The saturation field of the spin-3/2 Heisenberg J₁–J₂ chain with biquadratic exchange

Each site n ∈ ℤ has a spin Sₙ of length 3/2 (ħ = 1), and

H = H₀ − h Sᶻ_total, with H₀ = Σₙ [−Sₙ·Sₙ₊₁ + 1.5 Sₙ·Sₙ₊₂ + 0.2 (Sₙ·Sₙ₊₁)² − 0.3 (Sₙ·Sₙ₊₂)²].

Bracket h_sat, the least h at which the polarized state is a ground state.

Bounds and percentage ranges are rounded outwards (lower ends down, upper ends up). Excesses come from the printed numbers.

The polarized state has ⟨H₀⟩ = −9/4 + 1.5 × 9/4 + 0.2 × 81/16 − 0.3 × 81/16 = 0.61875 per site. A magnon (one spin lowered by a step) of momentum k costs h + T(k), with T(k) = −1.05 − 2.1 cos k + 3.15 cos 2k.

With u = cos k, h + T = h + 6.3u² − 2.1u − 4.2. This is h at k = 0 and h + 4.2 at k = π. Over all k, the largest root in h occurs at cos k = 1/6. Below it a magnon lowers the energy, so h_sat ≥ h₁ = 4.375, where h + T = 6.3(u − 1/6)².

N magnons that change H₀ by E prove h_sat ≥ −E/N. A site named twice is lowered twice. On Bloch sums of the magnon pairs S₁S₁, S₁S₃, S₁S₅ and S₁S₇ with momentum π, H₀ changes by [[−5.7, 3.3√3, 0, 0], [3.3√3, −2.25, 3.15, 0], [0, 3.15, −2.1, 3.15], [0, 0, 3.15, −2.1]], with lowest level at most −10.4738, so h_sat ≥ 5.2369, above h₁. Each row below limits the span from the first magnon to the last, in sites, which cramps the larger N.

N | greatest span | states | momentum | mean span | h_sat ≥ | above h₁?
2 | 48 | 49 | π | 1.2 | 5.2459 | yes
3 | 24 | 325 | 0.59π | 3.9 | 5.1357 | yes
4 | 12 | 454 | 0.03π | 4.5 | 5.2787 | yes
5 | 8 | 478 | 0.36π | 3.6 | 5.3325 | yes
6 | 6 | 392 | π | 2.9 | 5.3928 | yes

The six magnons favour S₁S₁S₁S₂S₂S₂ (15%), S₁S₁S₂S₂S₂S₃ (13%) and S₁S₂S₂S₂S₃S₃ (13%), with the rest spread over other configurations. A matrix-product state of bond dimension 16 has ⟨H₀⟩ ≤ −3.38874 and ⟨Sᶻ⟩ ≥ 0.77012 per site, which gives h_sat ≥ (0.61875 + 3.38874)/(1.5 − 0.77012) ≥ 5.4906.

From above, H is the sum of the translates of

K = −(1/2) (S₁·S₂ + S₂·S₃) + (3/2) S₁·S₃ + (1/10) [(S₁·S₂)² + (S₂·S₃)²] − (3/10) (S₁·S₃)² − h[(1/3) (Sᶻ₁ + Sᶻ₂ + Sᶻ₃)],

whose polarized state lies below all its states with 1, 2, 3 and 4 magnons beyond h ≈ 7.875, 10.558, 9.569 and 7.177 respectively (no larger number needs more than the highest of these), so h_sat ≤ 10.558. Longer runs of sites, and added terms that cancel between translates, give these upper bounds:

cluster | equal shares | best terms added | excess over 5.4906 | time
S₁S₂S₃ | 10.558 | 6.438 | 17% | 0.1 s
S₁…S₄ | 6.697 | 6.380 | 16% | 0.3 s

So 5.4906 ≤ h_sat ≤ 6.380, which exceeds h₁ by 25.4 to 45.9%. The lower bound comes from the matrix-product state, and the upper from the row S₁…S₄, by separate certificates that are not printed.

With coupling g on (Sₙ·Sₙ₊₂)², and 2, 3 and 4 magnons kept within spans of only 32, 16 and 10 sites, which can understate or hide their binding:

g | h₁ | reached at | from 2 to 4 magnons | best upper bound on S₁…S₄
−0.15 | 484/85 ≈ 5.6941 | cos k = 7/51 | 5.6969 (N = 2) | 5.9580
−0.45 | 169/55 ≈ 3.0727 | cos k = 7/33 | 5.3059 (N = 4) | 7.2745
−0.6 | 1.80625 | cos k = 7/24 | 5.5370 (N = 3) | 8.1711